The saturation field of the spin-(1, ½) Heisenberg cross-coupled ladder

Each cell n ∈ ℤ has spins aₙ and bₙ of lengths 1 and ½ (ħ = 1), and

H = H₀ − h Sᶻ_total, with H₀ = Σₙ [−aₙ·aₙ₊₁ − bₙ·bₙ₊₁ + 0.5 aₙ·bₙ + aₙ·bₙ₊₁ + bₙ·aₙ₊₁].

Bracket h_sat, the least h at which the polarized state is a ground state.

Upper bounds are rounded up, after adding a tiny safety margin.

The polarized state has ⟨H₀⟩ = −1 − 1/4 + 0.5 × 1/2 + 2 × 1/2 = 0 per cell. A magnon (one spin lowered by a step) of momentum k costs an eigenvalue of h + T, where the Hermitian matrix T has

T_aa = 0.75 − 2 cos k, T_bb = −1.5 − cos k, T_ab = √2 (0.25 + cos k).

With u = cos k, det(h + T) = h² − 3uh − 0.75h + 1.25u − 1.25. This is h(h − 3.75) at k = 0 and h² + 2.25h − 2.5 at k = π. Over all k, the largest root in h occurs at k = 0. Below it a magnon lowers the energy, so h_sat ≥ h₁ = 3.75, where det(h + T) = −10(u − 1).

For each spin let ν = s − Sᶻ and β = S⁺/√(2s). Then, summing the quadratic form over sites, H = const + β†(h + T)β + V, with

V = Σₙ [−ν(aₙ)ν(aₙ₊₁) − ν(bₙ)ν(bₙ₊₁) + 0.5 ν(aₙ)ν(bₙ) + ν(aₙ)ν(bₙ₊₁) + ν(bₙ)ν(aₙ₊₁) + (h + 0.75) ν(aₙ)(ν(aₙ) − 1)/2].

At h = 3.75, with |A|² = A†A, β†(h + T)β = Σₙ [(1/2) |a⁺ₙ − a⁺ₙ₊₁|² + (1/2) |b⁺ₙ − b⁺ₙ₊₁|² + (1/4) |a⁺ₙ + b⁺ₙ|² + (1/2) |a⁺ₙ + b⁺ₙ₊₁|² + (1/2) |b⁺ₙ + a⁺ₙ₊₁|²]. Magnons attract through ν(aₙ)ν(aₙ₊₁) and ν(bₙ)ν(bₙ₊₁), so h₁ might not suffice.

From above, H is the sum of the translates of

K = −a₁·a₂ − b₁·b₂ + (1/4) (a₁·b₁ + a₂·b₂) + a₁·b₂ + b₁·a₂ − h[(1/2) (aᶻ₁ + aᶻ₂ + bᶻ₁ + bᶻ₂)],

whose polarized state lies below all its states with 1, 2, 3 and 4 magnons beyond h ≈ 3.75000, 3.221, 2.147 and 1.610 respectively (no larger number needs more than the highest of these), so h_sat ≤ 3.75001.

So 3.75 ≤ h_sat ≤ 3.75001, which is within 0.00001 of h₁.

With coupling g on aₙ·bₙ₊₁ + bₙ·aₙ₊₁, the cluster a₁…b₃ confirms each h₁ as h_sat to 0.00001:

g | h₁ | reached at
0.25 | 1.5 | k = 0
0.5 | 2.25 | k = 0
1.5 | 5.25 | k = 0
2 | 6.75 | k = 0
3 | 9.75 | k = 0